A spin glass with local fields on the kagome lattice, repeating every 12 sites

The infinite kagome lattice consists of the integer points (x, y) with x and y not both even, with metric R² = x² + xy + y². Spins σ = ±1 have H = −Σ J σσ′ − Σ η σ, with bonds on the pairs at R² = 1. The couplings have periods (4,0) and (0,4). A cell's sites are a (1,0), b (3,0), c (0,1), d (1,1), e (2,1), f (3,1), g (1,2), h (3,2), i (0,3), j (1,3), k (2,3), l (3,3). Two letters name a bond, which may cross into the next cell. Unless listed, J = 1 and η = 0.

Sample 1: J = −1 on ak, gj, hk, ij; η = −1 on l; η = 1 on a, g, i, j; η = 2 on k.
Sample 2: J = −1 on eg, il; η = −1 on k; η = 1 on g; η = 2 on b, f.
Sample 3: J = −1 on cd, eg, ij; η = −1 on f, g, i; η = 1 on a, k.
Sample 4: J = −1 on bl, gi; η = −1 on d, e, i, k; η = 1 on b, c; η = 2 on g, h, j.

Bound each sample's ground-state energy per cell, E₀, over all configurations of the infinite lattice.

Per cell, E = −S + 2W, where S is the sum of the strengths |J| and |η|, and W is that sum over the broken (positive) terms. A loop with a negative product of J, or a path [a…b] with a negative product of J and its two end fields, must break one of these terms. If such loops and paths are weighted so that those through each term add to at most its strength, their total weight is at most W. Those tried here repeat no letter, paths have at most 6 terms, and loops must close in the infinite lattice.

Sample 1 has S = 31. Its shortest candidates have 3 terms ([ak], [gj], [ij], [il], [kl], ajk, hkl), and the best weights give W ≥ 4. Breaking ak, hk, j, l in every cell (a single letter is a field) would pay for these, but gives [aji] no break. Allowing up to 4, 5, 6 terms (18, 34, 85 candidates) gives 4, 9/2, 5.
The certificate puts weight 1 on hkl, [ak], [gj], [il], acfbij. So E₀ ≥ −31 + 2·5 = −21.
Setting σ = +1 on the whole cell breaks ak, gj, hk, ij, l, so W = 5 and E₀ = −21. The shortest loops and paths proved 80% of W. A ground state can break terms with spare strength only at zero density, and here these are ad, be, bl, cd, ch, de, dg, ef, eg, fh, gi, jk, k.

Sample 2 has S = 30. Its shortest candidates have 3 terms (bil, deg), and the best weights give W ≥ 2. Breaking bi, de in every cell would pay for these, but gives [beg] no break. Allowing up to 4 terms (7 candidates) gives 3.
The certificate puts weight 1 on bil, deg, [fhk]. So E₀ ≥ −30 + 2·3 = −24.
Setting σ = +1 on the whole cell breaks eg, il, k, so W = 3 and E₀ = −24. The shortest loops and paths proved 67% of W. Strength is spare on ac, ad, aj, ak, be, bf, cd, cf, ch, ef, gi, gj, hl, ij, jk, kl, b, f, g.

Sample 3 has S = 29. Its shortest candidates have 3 terms (acd, deg, gij), and the best weights give W ≥ 3. Breaking ac, de, gi in every cell would pay for these, but gives [adg] no break. Allowing up to 4, 5 terms (11, 32 candidates) gives 9/2, 5.
The certificate puts weight 1 on acd, deg, gij, [ilk], [akhf]. So E₀ ≥ −29 + 2·5 = −19.
Setting σ = −1 on the whole cell breaks cd, eg, ij, a, k, so W = 5 and E₀ = −19. The shortest loops and paths proved 60% of W. Strength is spare on aj, be, bf, bi, bl, cf, ch, ef, hl, jk, g.

Sample 4 has S = 36. Its shortest candidates have 3 terms ([be], [bi], [cd], [dg], [eg], [hk], [ij], [jk], bil, gij), and the best weights give W ≥ 5. Breaking bi, ij, d, e, k in every cell would pay for these, but gives [blh] no break. Allowing up to 4 terms (34 candidates) gives 6.
The certificate puts weight 1 on gij, [cd], [eg], [hk]; 1/2 on bil, [bi], [blh], [hli]. So E₀ ≥ −36 + 2·6 = −24.
Setting σ = +1 on the whole cell breaks bl, gi, d, e, i, k, so W = 6 and E₀ = −24. The shortest loops and paths proved 83% of W. Strength is spare on ac, ad, aj, ak, be, bf, cf, ch, de, dg, ef, fh, jk, kl, g, j.

All this took 0.1 s.